The best order of 6 unequal ions on a ring

6 classical particles move on a circle of radius 1: 4 of kind A (charge q = 3), 1 of kind B (charge q = 4) and 1 of kind C (charge q = 6). A pair at chord distance r adds qq′/r. Find the order in the ground state, and enclose its energy E₀.

Bounds, including the cost of other orders, are rounded outwards (lower ones down, upper ones up), and the closest rival's energy down and its slack up. Percentages come from the printed bounds.

Clusters first. Each pair is best off diametrically opposite, which gives AA 6 × 4.5, AB 4 × 6, AC 4 × 9, BC 1 × 12. So E₀ ≥ 99. The sum of a triple's three such pair energies has the minimum (certified as below) AAA 15.588 (×4), AAB 19.019 (×6), AAC 25.733 (×6), ABC 30.938 (×4). Each pair lies in 4 triples, and dividing the total by 4 gives E₀ ≥ 113.65. The 15 clusters of 4, divided by 6, give 125.20. The 6 clusters of 5, divided by 4, give 134.80.

In a fixed cyclic order a pair's angle θ stays between 0 and 2π, and with r = 2 sin(θ/2) its energy has a second derivative of at least (1/8)qq′. Under shifts δ with Σqδ = 0, the pairs' Taylor terms ½ × (1/8)qq′(δ − δ′)² add up to (11/8)Σqδ², as Σq = 22. So trial angles with net torques G (per radian) bound their whole order by E ≥ E_trial − Σ (2/11)G²/q. Take AABAAC at 0, 53.2, 111.5, 169.8, 223, 291.5 degrees. For each later particle, a row gives the distance, the pair energy and the torque on that particle, each calculated from the angles.
A₁ | 0.896, 10.050047, 10.035 | 1.653, 7.25874, 2.471 | 1.992, 4.517886, 0.202 | 1.861, 4.836538, −0.953 | 1.126, 15.991331, −11.743
A₂ | 0.974, 12.317857, 11.043 | 1.702, 5.289071, 1.633 | 1.992, 4.517886, 0.202 | 1.747, 10.305177, −2.874
B₃ | 0.974, 12.317857, 11.043 | 1.653, 7.25874, 2.471 | 2, 12, 0
A₄ | 0.896, 10.050047, 10.035 | 1.747, 10.305177, 2.874
A₅ | 1.126, 15.991331, 11.743
particle | G | slack
A₁ | −0.012 | 8.7×10⁻⁶
A₂ | 0.031 | 5.8×10⁻⁵
B₃ | 0 | 0
A₄ | −0.031 | 5.8×10⁻⁵
A₅ | 0.012 | 8.7×10⁻⁶
C₆ | 0 | 0
The rows' pair energies sum to 42.654542 + 32.429991 + 31.576597 + 20.355224 + 15.991331. The minimum for AABAAC is therefore in [143.00755, 143.00769].

trial for AABAAC | lower | upper | gap/E₀
equal spacing | 137.4 | 144.1 | 4.7%
equilibrium rounded to 5° | 142.0 | 143.2 | 0.84%
equilibrium rounded to 1° | 142.977 | 143.013 | 0.025%
equilibrium rounded to 0.1° | 143.00755 | 143.00769 | 9.8×10⁻⁵%
Measured from the final upper bound, the cluster bounds leave 31%, 21%, 12% and 5.7%.

The closest rival, AAABAC, taken at 0, 53, 105.5, 163.7, 222.7, 291.6, has the torques 0.027, −0.03, 0.013, 0.005, 0.04, −0.056, so it can't go below its energy less its slack, 143.0230 − 0.0004 = 143.0226. Certifying all 3 orders (up to rotation and reflection) at their equilibria, in interval arithmetic, took under 0.01 s.
rank | order | spacings, each to the nearest degree | E, at least
1 | AABAAC | 53, 58, 58, 53, 69, 69 | 143.00766
2 | AAABAC | 53, 53, 58, 59, 69, 68 | 143.0229
3 | AAAABC | 53, 52, 52, 59, 75, 69 | 143.109
The first equilibrium's energy is at most 143.00767. So 143.00766 ≤ E₀ ≤ 143.00767, and the ground state is AABAAC. Any inequivalent order costs at least 0.015 more, about 0.010% of E₀.